Casimir bounds for a Heisenberg magnet on the infinite square–octagon lattice

Site i has spin sᵢ and spin vector Sᵢ (ħ = 1), for which its name also stands. Letters name the sites of a cell, subscripts give the cell's coordinates, and H is the sum of h over all translations. Enclose the ground-state energy per cell, e₀, for
  (a) h = 2a₀₀·b₀₀ + 2b₀₀·c₀₀ + 2c₀₀·d₀₀ + 2a₀₀·d₀₀ + a₁₀·c₀₀ + b₀₁·d₀₀, with all spins 3/2
  (b) h = 2a₀₀·b₀₀ + 2b₀₀·c₀₀ + 2c₀₀·d₀₀ + 2a₀₀·d₀₀ + a₁₀·c₀₀ + b₀₁·d₀₀, with all spins 1

(a) Giving each term its own lowest eigenvalue, e₀ ≥ −75/2. Larger blocks can do better, and the addition of angular momenta solves some of them. Translates of a term count as the same term.

If the spins of two groups of sites add up to p ≥ q, the scalar product of their spin vectors is at least −q(p + 1). Allowing stars (a site with some of its neighbours), write h as the sum of the left sides in
  (1/2)a₁₀·(c₀₀ + b₁₀ + d₁₀) ≥ −(1/2)·(3/2)·(11/2) = −33/8
  (3/2)b₀₀·(a₀₀ + c₀₀) ≥ −(3/2)·(3/2)·4 = −9
  (1/2)c₀₀·(b₀₀ + d₀₀ + a₁₀) ≥ −33/8
  (1/2)d₀₀·(a₀₀ + c₀₀) ≥ −(1/2)·(3/2)·4 = −3
  d₀₀·(a₀₀ + c₀₀ + b₀₁) ≥ −(3/2)·(11/2) = −33/4
The shared terms add up: 1/2 + 1/2 = 1 for a₁₀·c₀₀; 1/2 + 3/2 = 2 for a₀₀·b₀₀; 1/2 + 1/2 + 1 = 2 for a₀₀·d₀₀, c₀₀·d₀₀; 3/2 + 1/2 = 2 for b₀₀·c₀₀. So e₀ ≥ −57/2 = −28.5. Allowing bipartite blocks (two groups with every bond between them) gains nothing.

For an upper bound, take the state, repeated in every cell, with
  b₀₀ + d₀₀ (spin 3) and a₀₀ + c₀₀ (spin 3) coupled to spin 0, with scalar product −12
In a group of sites at its largest spin p, Sᵢ acts as sᵢ/p times the group's spin, and an inner bond gives sᵢsⱼ. A bond between separate factors of the state gives ⟨Sᵢᶻ⟩⟨Sⱼᶻ⟩. This gives ⟨h⟩ = 2·(−3) + 2·(−3) + 2·(−3) + 2·(−3) = −24.

Hence −28.5 ≤ e₀ ≤ −24, a gap of 19% of the trial energy's depth below the spectrum's mean (at 0).

(b) Term by term, e₀ ≥ −20.

Allowing stars, write h as the sum of the left sides in
  (1/2)a₁₀·(c₀₀ + b₁₀ + d₁₀) ≥ −(1/2)·1·4 = −2
  (1/2)b₀₀·(a₀₀ + c₀₀) ≥ −(1/2)·1·3 = −3/2
  b₀₁·(d₀₀ + a₀₁ + c₀₁) ≥ −1·4 = −4
  (1/2)c₀₀·(b₀₀ + d₀₀ + a₁₀) ≥ −2
  (3/2)d₀₀·(a₀₀ + c₀₀) ≥ −(3/2)·1·3 = −9/2
Here 1/2 + 1/2 = 1 for a₁₀·c₀₀; 1/2 + 1/2 + 1 = 2 for a₀₀·b₀₀; 1/2 + 3/2 = 2 for a₀₀·d₀₀, c₀₀·d₀₀; 1/2 + 1 + 1/2 = 2 for b₀₀·c₀₀. So e₀ ≥ −14. Allowing bipartite blocks gains nothing.

For an upper bound, take the state, repeated in every cell, with
  b₀₀ + d₀₀ (spin 2) and a₀₀ + c₀₀ (spin 2) coupled to spin 0, with scalar product −6
This gives ⟨h⟩ = 2·(−3/2) + 2·(−3/2) + 2·(−3/2) + 2·(−3/2) = −12.

Hence −14 ≤ e₀ ≤ −12, a gap of 17% of the trial energy's depth below the spectrum's mean (at 0).